The one-dimensional soft-Coulomb model of He–H–H

Four electrons on a continuous line repel by w(r) = 1/√(r² + 2.25), in atomic units. Fixed nuclei of charges 2, 1 and 1 at x = −1.5, 0 and 1.5 attract each with v(x) = −2/√((x + 1.5)² + 2.25) − 1/√(x² + 2.25) − 1/√((x − 1.5)² + 2.25). E is the lowest singlet, and E′ the lowest triplet. Nuclear repulsion is not included.

Bounds, including those on v, orbital energies and Onsager's cost, are rounded outwards (lower ones down, upper ones up). Gaps and the percentage recovered come from the printed numbers.

Cutting the line at ±24 with Neumann conditions can only lower E, and v ≥ −0.170 outside. With one, two, three or four electrons out there, their repulsion dropped and the rest bounded as below, the energy is at least −4.036 − 0.170 = −4.206, −3.327 − 2 × 0.170 = −3.667, −1.919 − 3 × 0.170 = −2.429 or −4 × 0.170 = −0.680. So a lower bound for |x| < 24 holds on the whole line, up to −4.206.

At the nuclei, v(−1.5) = −4/3 − 1/√4.5 − 1/√11.25 = −2.103, v(0) = −2/√4.5 − 2/3 − 1/√4.5 = −2.081 and v(1.5) = −2/√11.25 − 1/√4.5 − 2/3 = −1.734. Inside the cuts, orbitals 1 to 4 have energies of at least −1.919, −1.475, −1.091, −0.808. Dropping w gives E ≥ −2 × 1.919 − 2 × 1.475 = −6.788.

Onsager: w is positive definite, so the four electrons with countercharges 1.6, 0.6 and 1 at −1.5, 0 and 1.5 have energy ≥ 0, self-terms included. In place of their repulsion, v becomes −0.4/√((x + 1.5)² + 2.25) − 0.4/√(x² + 2.25), at a cost of ½(4 + 1.6² + 0.6² + 1²)w(0) + 1.56w(1.5) + 1.6w(3) ≤ 3.853. The new levels inside the cuts give E ≥ −2 × 0.353 − 2 × 0.168 − 3.853 = −4.895, recovering 78% of w's effect (about 2.42).

A preliminary trial state gives E ≤ −4.36. Bazley's inequality w ≥ P[P(w + c)⁻¹P]⁻¹P − c holds for any projection P and shift c > 0. If P keeps the orbital products with energy under the cutoff −4.36 + 6c, all others stay at or above −4.36, and a finite matrix gives the bound. Projected singly, the pairs in the orbitals (1,1,2,2), even or odd under exchange, would trade means for harmonic means:
pair | number | ⟨w⟩ | 1/⟨1/(w + 0.1)⟩ − 0.1
(1,1) even | 1 | 0.528 | 0.501
(1,2) odd | 3 | 0.443 − 0.071 ≈ 0.372 | 0.348
(1,2) even | 1 | 0.443 + 0.071 ≈ 0.514 | 0.482
(2,2) even | 1 | 0.426 | 0.370
First order is about −6.788 + 0.528 + 3 × 0.372 + 0.514 + 0.426 ≈ −4.204. The cutoff −3.76 keeps 548 singlets and gives −4.371. The best trial state's main configurations in the first eight orbitals have these uncertified weights.
orbitals | energy | in that matrix's lowest state | in the best trial state
(1,1,2,2) | −2 × 1.919 − 2 × 1.475 = −6.788 | 0.7252 | 0.7233
(1,1,2,4) | −2 × 1.919 − 1.475 − 0.808 = −6.121 | 0.1787 | 0.1795
(1,2,2,3) | −1.919 − 2 × 1.475 − 1.091 = −5.960 | 0.0575 | 0.0579
(1,1,3,3) | −2 × 1.919 − 2 × 1.091 = −6.020 | 0.0191 | 0.0193
(1,1,2,3) | −2 × 1.919 − 1.475 − 1.091 = −6.404 | 0.0066 | 0.0066
(1,1,4,4) | −2 × 1.919 − 2 × 0.808 = −5.454 | 0.0037 | 0.0038
(1,2,3,4) | −1.919 − 1.475 − 1.091 − 0.808 = −5.293 | 0.0025 | 0.0026
all others | – | 0.0067 | 0.0070

Rayleigh–Ritz with walls at ±24 gives upper bounds, and gaps are relative to w's effect, 2.42.
c | cutoff | Neumann states | lower | upper | gap | time
0.1 | −3.76 | 548 | −4.3704 | −4.3680 | 0.099% | 0.48 s
0.2 | −3.16 | 1364 | −4.36923 | −4.36824 | 0.041% | 1.8 s
So −4.36923 ≤ E ≤ −4.36824. The trial state has ⟨Σw⟩ ≈ 2.21 and largest natural occupations 1.993, 1.946, 0.050, 0.009, with 1.79, 0.90 and 1.31 electrons nearest to x = −1.5, 0 and 1.5.

The same method encloses the other state.
state | bound without w (inside the cuts) | main orbitals and weight | lower | upper | minus E
lowest triplet | −6.404 | (1,1,2,3), 59% | −4.2233 | −4.2216 | [0.14494, 0.14763]

Moving the three nuclei gives:
spacings | nuclear repulsion | that plus E | E′ − E
0.5, 0.5 | 3w(0.5) + 2w(1) = 3.0068 | [−1.7480, −1.7447] | [0.1174, 0.1283]
1, 1 | 3w(1) + 2w(2) = 2.4641 | [−2.1206, −2.1178] | [0.1343, 0.1419]
1.5, 1.5 | 3w(1.5) + 2w(3) = 2.010498 | [−2.35874, −2.35774] | [0.14494, 0.14763]
2, 2 | 3w(2) + 2w(4) = 1.6682 | [−2.4834, −2.4814] | [0.1377, 0.1436]
3, 3 | 3w(3) + 2w(6) = 1.2178 | [−2.5509, −2.5481] | [0.0957, 0.1018]
The total falls at each step outwards.